Closed-walk bounds for the Kitaev model on a modulated honeycomb lattice, K = (2, 3, 1, 1)

Spins 1/2, with their three Pauli matrices Γ, sit on an infinite honeycomb lattice with a periodic pattern of couplings. Its 2D cell has eight sites (A1 to A4, B1, B2, C1, C2), and C2(1,0) is C2 shifted by (1,0) cells. Each cell's twelve bonds form four symmetry classes:
class 1, K₁ = 2: A1–B1, A2–B2, A3–B1, A4–B2 (making three-site paths)
class 2, K₂ = 3: A1–A2, A3–A4 (making dimers)
class 3, K₃ = 1: B1–C2(1,0), B2–C1(−1,0) (making dimers)
class 4, K₄ = 1: A1–C1, A2–C2(0,1), A3–C1(0,−1), A4–C2 (making three-site paths)
A site uses a different Γ for each of its bonds in H = Σ K ΓᵢΓⱼ. Bound the ground-state energy per site, e, without assuming a flux sector.

Bounds are rounded outwards (lower ones down, upper ones up), and any percentage after “over” down. Gaps come from the printed bounds.

Kitaev's mapping turns H into free Majorana fermions with conserved bond signs uᵢⱼ = −uⱼᵢ = ±1. For the best signs, e = −⟨|ε|⟩/2, averaged over the eigenvalues ε of Mᵢⱼ = iKuᵢⱼ. Row sums show |ε| ≤ 6. The moments μₙ = ⟨εⁿ⟩ count closed walks, and odd loops cancel against their reverses. Let w₁, w₂, w₃, w₄, w₅, w₆, w₇ be the mean product of iu around these loops, from −1 (π flux) to 1:
w₁: A1–A2–B2–A4–A3–B1, one hexagon a cell
w₂: A1–A2–C2(0,1)–A4(0,1)–A3(0,1)–C1, one hexagon a cell
w₃: A1–B1–C2(1,0)–A4(1,0)–B2(1,0)–C1, two hexagons a cell
w₄: A1–A2–B2–A4–A3–B1–C2(1,0)–A4(1,0)–B2(1,0)–C1, four decagons a cell
w₅: A1–B1–A3–A4–B2–A2–C2(0,1)–A4(0,1)–A3(0,1)–C1, two decagons a cell
w₆: A1–A2–C2(0,1)–A4(0,1)–A3(0,1)–C1–B2(1,0)–A4(1,0)–C2(1,0)–B1, four decagons a cell
w₇: A1–B1–A3–C1(0,−1)–B2(1,−1)–A2(1,−1)–C2(1,0)–A4(1,0)–B2(1,0)–C1, two decagons a cell
With ΣK² = 14 at A1, 9 at B1 and 3 at C1,
  μ₂ = 10
  μ₄ = 183
  μ₆ = 7463/2 + 216w₁ + (27/2)w₂ + 12w₃
  μ₈ = 79745 + 11520w₁ + 720w₂ + 640w₃
  μ₁₀ = 1755165 + 421920w₁ + 27315w₂ + 25280w₃ + 1440w₄ + 720w₅ + 360w₆ + 80w₇

Cauchy–Schwarz gives e ≥ −√μ₂/2 ≥ −1.5812. An even polynomial that touches t = |ε| from above at 2 and 5 uses more:
  5900 + 2211t² − 68t⁴ + t⁶ − 6860t = (t − 2)²(t − 5)²(59 + 14t + t²) ≥ 0.
Averaging gives 6860⟨|ε|⟩ ≤ 38595/2 + 216w₁ + (27/2)w₂ + 12w₃, which is at most 19539, at w₁ = 1, w₂ = 1 and w₃ = 1. So e ≥ −19539/13720 > −1.4242.

For a trial sector, take u = 1 along each bond as listed, but −1 on B2–C1(−1,0), repeated in every cell. Then w₁ = 1, w₂ = 1, w₃ = 1, w₄ = 1, w₅ = 1, w₆ = 1 and w₇ = 1, and this sector has μ₄ = 183 and μ₆ = 3973. Hölder's inequality gives e ≤ −√(μ₂³/μ₄)/2 ≤ −1.1688, and polynomials under |ε| of degree 8, 12, 16 and 60 give −1.2967, −1.3225, −1.3360 and −1.3654. An uncertified band sum is −1.3661.

Any even polynomial above |ε| on [0, 6] bounds e from below once every loop is given its worst flux. A linear program picks one of each degree, and Sturm's theorem checks it. The last two columns describe the uncertified optimum, and like the gap they use the loop relations.
degree | loop types | e ≥ | with loop relations | relative gap to −1.3654 | touches at t | w₁, w₂, w₃, w₄
2 | 0 | −1.5812 | −1.5812 | 16% | 3.2 | –
4 | 0 | −1.4900 | −1.4900 | 9.1% | 2.6, 6.0 | –
6 | 3 | −1.4211 | −1.4211 | 4.1% | 1.8, 4.7 | 1, 1, 1
8 | 3 | −1.4103 | −1.4103 | 3.3% | 1.7, 4.5, 6.0 | 1, 1, 1
10 | 7 | −1.3865 | −1.3865 | 1.5% | 1.2, 3.2, 5.0 | 1, 1, 1, 1
12 | 10 | −1.3827 | −1.3825 | 1.3% | 1.1, 3.1, 4.9, 6.0 | 1, 1, 1, 1
14 | 32 | −1.3776 | −1.3770 | 0.85% | 0.9, 2.8, 4.3, 5.0 | 1, 1, 1, 1
16 | 58 | −1.3764 | −1.3748 | 0.69% | 0.9, 2.7, 4.0, 5.0, 6.0 | 1, 1, 1, 1
18 | 165 | −1.3741 | −1.3695 | 0.30% | 0.7, 2.2, 3.4, 4.8, 5.2 | 1, 1, 1, 1
Loops of types 1 and 2 merge into one of type 5, whose sign is their product. That relation requires w₁ + w₂ − w₅ ≤ 1. Without the relations, the optimum at degree 14 has w₁ = 1, w₂ = 1 and w₅ = −0.85, which makes the left side 2.85.

The best lower bound is the table's entry for degree 18 with loop relations, from a separate polynomial that isn't printed. So −1.3695 ≤ e ≤ −1.3654. At degree 18 with the loop relations, w₁ ≤ 0.76 would force e ≥ −1.3653, so over 88% of those hexagons have zero flux; and w₂ ≤ 0.15 would force e ≥ −1.3653, so over 57% of those hexagons have zero flux; and w₃ ≤ 0.54 would force e ≥ −1.3653, so over 77% of those hexagons have zero flux. Only w₁, w₂ and w₃ were tested in this way.